Saturation field of competing exchange on a six-coordinated hexagonal net, J = (0.8, 1, −1)

Spins 1/2 sit on an infinite six-coordinated hexagonal net. Its 3D cell has six sites (A1 to A6), and A4(1,0,−1) is A4 shifted by (1,0,−1) cells. Each cell's 18 bonds form three symmetry classes:
class 1, J₁ = 0.8: A1–A2, A1–A4(1,0,−1), A2–A4(1,0,0), A3–A5(0,0,−1), A3–A6, A5–A6 (making chains)
class 2, J₂ = 1: A1–A2(1,1,0), A1–A4(1,1,−1), A2–A4, A3–A5(0,−1,−1), A3–A6(−1,−1,0), A5–A6(−1,0,0) (making chains)
class 3, J₃ = −1: A1–A3, A1–A3(0,0,1), A2–A6(0,−1,0), A2–A6(0,−1,1), A4–A5, A4–A5(0,0,1) (making chains)
H = Σ J Sᵢ·Sⱼ − h Σ Sᶻᵢ counts each bond once, with ħ = 1. Bound h*, the least h at which the fully polarized state is a ground state.

Bounds are rounded outwards (lower ones down, upper ones up). Gaps come from the printed bounds.

Let p₁, p₂, p₃ average the singlet projector Π = 1/4 − S·S by class, and n average ν = 1/2 − Sᶻ. A cell's energy exceeds the polarized state's by −4.8 p₁ − 6p₂ + 6p₃ + 6hn. Since 0 ≤ Πᵢⱼ ≤ νᵢ + νⱼ, and the antiferromagnetic couplings sum to 3.6 at A1, h* ≤ 3.6.

Give a magnon, or one flipped spin, the amplitudes u = 0, −1, 0, 1, 1, −1 on A1, A2, A3, A4, A5, A6 in every cell. A bond's Π is then (Δu)²/2, and by class Σ(Δu)² is 4 × 1² + 2 × 2² = 12, 4 × 1² + 2 × 2² = 12 and 0. So h* ≥ (0.8 × 12 + 12)/(2 × 4) = 27/10 = 2.7.

This optimized state lies below the polarized one for h under its entry, by interval arithmetic.
state | h* ≥
one magnon, with Bloch phases (0°, 0°, 81°) per cell | 3.070
A search for compact bound states of two, three or four magnons found none that beats one magnon.

Spread the coefficients of −4.8 p₁ − 6p₂ + 6p₃ + 6hn over a cluster to make an operator W, perhaps with added terms whose weights cancel over equivalent places. If W ≥ 0, then summing its symmetry copies shows that no state lies below the polarized one, so h* ≤ h. Here are two of 24 clusters tried with tuned weights, each the best trade-off of bound and simplicity in its size range:
I, a pentagon with one of its 20 neighbours: A1, A2, A4, A5, A3(0,0,1), A5(0,−1,0)
II, a pentagon with three of its 20 neighbours: A1, A3, A6(−1,−1,0), A5(0,−1,0), A3(0,0,1), A2, A6(0,−1,0), A5
The table has the best h at which a search by Newton's method certified each, to 0.001, with the number of free weights in brackets.
cluster | sites | equal weights | tuned weights | added pair terms | added three-site terms | gap relative to 3.070 | seconds
I | 6 | 3.819 | 3.135 (8) | 3.127 (20) | 3.127 (36) | 1.9% | 1
II | 8 | 5.222 | 3.071 (13) | 3.071 (37) | 3.071 (69) | 0.033% | 0.7

At h = 3.14, number the sites of I from 1 to 6 and share out these weights evenly:
Π, class 1, total −4.8: −2.28 over 1–2; −2.52 over 4–5
Π, class 2, total −6: −5.31 over 2–3; −0.69 over 5–6
Π, class 3, total 6: 3.01 over 1–5; 2.99 over 3–4
ν, total 18.84: 1.62 over 1; 7.09 over 2; 4.89 over 3; 1.92 over 4; 2.65 over 5; 0.67 over 6
With 1 to 6 flipped spins, W's lowest levels are 0.0064, 0.0073, 0.70, 2.5, 6.6, 19. Interval Cholesky factorization proves W ≥ 0.0063 outside the polarized state, where it vanishes, so h* ≤ 3.14. The table's 3.135 comes from a separate certificate at that h, with the weights tuned to seven decimals.

The best upper bound is the table's entry for II with tuned weights, whose certificate isn't printed. So 3.070 ≤ h* ≤ 3.071. The two sides are only 0.001 apart.